Slowest relaxation of exchange of quanta between equally spaced levels

N particles react by
A + C ⇌ 2B, k = 9 forward, 1 back
A + D ⇌ B + C, k = 6 forward, 2 back
A + E ⇌ B + D, k = 6 forward, 4 back
A + E ⇌ 2C, k = 2 forward, 4 back
A + F ⇌ B + E, k = 3 forward, 1 back
A + F ⇌ C + D, k = 2 forward, 4 back
B + D ⇌ 2C, k = 2 forward, 6 back
B + E ⇌ C + D, k = 1 forward, 6 back
B + F ⇌ C + E, k = 2 forward, 6 back
B + F ⇌ 2D, k = 2 forward, 12 back
C + E ⇌ 2D, k = 1 forward, 2 back
C + F ⇌ D + E, k = 1 forward, 1 back
D + F ⇌ 2E, k = 2 forward, 1 back
at rates k·nn′/N, or k·n(n − 1)/N for like reactants. Bound the master equation's least nonzero decay rate Δ, over all compositions, as N → ∞.

All bounds are rounded outwards (lower ones down, upper ones up). The percentage width comes from the printed bounds.

Write dp/dt = −Hp/N. Detailed balance holds at A:B:C:D:E:F = 1:3:1:1:2:2, so H is similar to a sum of positive terms hᵢⱼ, one for each pair of particles. It conserves n(B) + 2n(C) + 3n(D) + 4n(E) + 5n(F). Two particles: H = [[9,−2], [−9,2]] on AC,BB; H = [[6,−2], [−6,2]] on AD,BC; H = [[8,−4,−8], [−6,6,−12], [−2,−2,20]] on AE,BD,CC; H = [[5,−1,−4], [−3,2,−6], [−2,−1,10]] on AF,BE,CD; H = [[4,−6,−24], [−2,7,−4], [−2,−1,28]] on BF,CE,DD; H = [[1,−1], [−1,1]] on CF,DE; H = [[2,−2], [−2,2]] on DF,EE; and H = 0 on any other pair. So a pair term has norm at most 29.905.

Upper bounds. The fractions obey a′ = −9ac − 6ad − 8ae − 5af + b² + 2bc + 4bd + be + 4c² + 4cd, b′ = 18ac + 6ad + 6ae + 3af − 2b² − 2bc − 6bd − 2be − 4bf + 6c² + 6cd + 6ce + 12d², c′ = −9ac + 6ad + 4ae + 2af + b² − 2bc + 4bd + be + 2bf − 20c² − 10cd − 7ce − cf + 2d² + de, d′ = −6ad + 6ae + 2af + 2bc − 6bd + be + 4bf + 6c² − 10cd + 2ce + cf − 28d² − de − 2df + e², e′ = −8ae + 3af + 4bd − 2be + 2bf + 4c² + 6cd − 7ce + cf + 2d² − de + 4df − 2e², f′ = −5af + be − 4bf + 4cd + 6ce − cf + 12d² + de − 2df + e². Near an equilibrium, linear observables are eigenfunctions up to an error of order 1/√N, so each nonzero eigenvalue x of the linearized dynamics is at least Δ. Among the species present, its matrix is minus the Jacobian. For absent species it is instead minus the rate matrix of one such particle in that background, which counts as lost when a reaction leaves two of them. A search for equilibria with low x gave these examples. By composition A:B:C:D:E:F,
1:0:0:0:0:0 has [[0,0,0,0,0,0], [0,0,0,0,0,0], [0,0,9,0,0,0], [0,0,0,6,0,0], [0,0,0,0,8,0], [0,0,0,0,0,5]], x²(x − 5)(x − 6)(x − 8)(x − 9) = 0, so Δ ≤ 5.
0:0:0:0:0:1 has [[5,0,0,0,0,0], [0,4,0,0,0,0], [0,0,1,0,0,0], [0,0,0,2,0,0], [0,0,0,0,0,0], [0,0,0,0,0,0]], x²(x − 1)(x − 2)(x − 4)(x − 5) = 0, so Δ ≤ 1.
1:12:16:64:512:2048 has [[14864,−824,−399,−106,−4,5], [−9888,9680,−3642,−1566,−78,45], [−6384,−4856,6945,−662,32,−10], [−6784,−8352,−2648,8430,−1010,62], [−2048,−3328,1024,−8080,2256,−299], [10240,7680,−1280,1984,−1196,197]]/2653, so Δ ≤ 1.135.
1:3:1:1:2:2 has [[41,−14,−9,−10,5,5], [−42,32,−42,−18,−6,9], [−9,−14,81,−14,−1,−7], [−10,−6,−14,96,−14,−13], [10,−4,−2,−28,30,−14], [10,6,−14,−26,−14,20]]/10, x²(625x⁴ − 18750x³ + 201525x² − 912270x + 1456616) = 0, so Δ ≤ 3.828.
1:6:4:8:32:64 has [[660,−84,−67,−34,2,5], [−504,400,−294,−186,−18,21], [−268,−196,549,−54,10,−10], [−272,−248,−108,690,−76,−14], [64,−96,80,−304,184,−51], [320,224,−160,−112,−102,49]]/115, so Δ ≤ 1.833.

Lower bounds. H² sums products of pair terms that coincide (≥ 0), share one particle (T) or are disjoint (R ≥ 0). If T + tR ≥ κH for n particles and some fixed t, averaging over the n-subsets of N particles gives T + tR(n − 3)/(N − 3) ≥ κH(N − 2)/(n − 2). For large N the left side is at most H², so Δ ≥ κ/(n − 2). For n = 3, κ is the least generalized eigenvalue away from the zero mode. On the worst classes of connected states on which H acts:
AAD,ABC,BBB: H = [[12,−2,0], [−12,11,−6], [0,−9,6]], T = [[72,−30,12], [−180,84,−36], [108,−54,24]], κ² − 10κ + 6 = 0, κ = 5 − √19
AAE,ABD,ACC,BBC: H = [[16,−4,−8,0], [−12,12,−12,−4], [−4,−2,38,−2], [0,−6,−18,6]], T = [[128,−56,−208,32], [−168,108,−168,−16], [−104,−28,898,−58], [144,−24,−522,42]], 5κ³ − 167κ² + 1084κ + 1076 = 0, κ = −0.8723
ACF,ADE,BBF,BCE,BDD,CCD: H = [[15,−1,−2,−1,0,−8], [−1,15,0,−2,−8,−8], [−9,0,10,−6,−24,0], [−3,−6,−4,11,−4,−12], [0,−6,−4,−1,40,−12], [−2,−2,0,−1,−4,40]], T = [[126,−6,−24,−1,92,−312], [−6,148,42,−19,−320,−136], [−108,189,64,−51,−432,432], [−3,−57,−34,82,80,−372], [69,−240,−72,20,792,−636], [−78,−34,24,−31,−212,1024]], κ = −1.444
ADF,AEE,BCF,BDE,CCE,CDD: H = [[13,−2,−2,−1,0,−8], [−2,18,0,−4,−8,0], [−6,0,7,−1,−12,−24], [−3,−12,−1,9,−12,−12], [0,−4,−2,−2,34,−4], [−2,0,−2,−1,−2,48]], T = [[112,−42,−7,−1,68,−320], [−42,192,24,−50,−192,96], [−21,72,40,40,−348,−468], [−3,−150,40,70,−120,−468], [34,−96,−58,−20,674,−164], [−80,24,−39,−39,−82,1324]], κ = −3.486
BFF,CEF,DDF,DEE: H = [[8,−6,−24,0], [−4,8,−4,−2], [−4,−1,32,−2], [0,−1,−4,4]], T = [[32,−30,−192,60], [−20,27,36,−12], [−32,9,280,−62], [20,−6,−124,14]], 9κ³ − 107κ² − 85κ + 1038 = 0, κ = −3.106
CFF,DEF,EEE: H = [[2,−1,0], [−2,3,−6], [0,−2,6]], T = [[2,−3,6], [−6,13,−30], [4,−10,24]], κ² − 5κ + 2 = 0, κ = (5 − √17)/2
That proves nothing.
For n = 4, t = 1, κ is the least generalized eigenvalue away from the zero mode. On the worst classes of connected states on which H acts:
the 11 states connected to AAEF: κ = 0.3225
the 11 states connected to ACFF: κ = −1.856
the 9 states connected to ADFF: κ = −1.733
AFFF,BEFF,CDFF,CEEF,DDEF,DEEE: H = [[15,−1,−4,0,0,0], [−9,10,−6,−12,−24,0], [−6,−1,16,−2,−2,0], [0,−4,−4,17,−4,−3], [0,−4,−2,−2,34,−6], [0,0,0,−1,−4,9]], T + R = [[150,−18,−64,20,32,0], [−162,94,36,−180,−252,180], [−96,6,164,−42,−64,18], [60,−60,−84,216,4,−48], [48,−42,−64,2,432,−228], [0,20,12,−16,−152,78]], κ = −0.8833
BFFF,CEFF,DDFF,DEEF,EEEE: H = [[12,−6,−24,0,0], [−6,9,−4,−2,0], [−6,−1,36,−2,0], [0,−2,−8,6,−12], [0,0,0,−2,12]], T + R = [[96,−60,−384,60,0], [−60,56,72,−18,24], [−96,18,592,−74,24], [60,−18,−296,60,−168], [0,4,16,−28,120]], 5κ⁴ − 162κ³ + 1310κ² − 40κ − 18512 = 0, κ = −3.138
That proves nothing.

Lower bounds on Δ as n grows. Knabe's version uses only the n-particle gap ε and the pair term's norm, and the other columns are κ/(n − 2):
n | largest matrix | gap ε of H ≥ | Knabe (ε − 29.905)/(n − 2) | t = 0 | t = 1 | t = 100 | seconds
3 | 6 | 2.627 | none | fails (≈ −3.5) | fails (≈ −3.5) | fails (≈ −3.5) | 0.07
4 | 12 | 3.394 | none | fails (≈ −1.7) | fails (≈ −1.6) | fails (≈ −1.2) | 0.1
5 | 20 | 4.227 | none | fails (≈ −1.0) | fails (≈ −0.87) | fails (≈ −0.43) | 0.1
7 | 49 | 6 | none | fails (≈ −0.42) | fails (≈ −0.22) | 0.213 | 0.4
10 | 141 | 8.788 | none | fails (≈ −0.045) | 0.140 | 0.434 | 1

So 0.434 ≤ Δ ≤ 1, a width of 57% of the upper bound. A worst state (uncertified) at n = 10, t = 100 has mean composition <1:2:3:2:26:67%, against 0:0:0:0:0:100% for the best equilibrium above.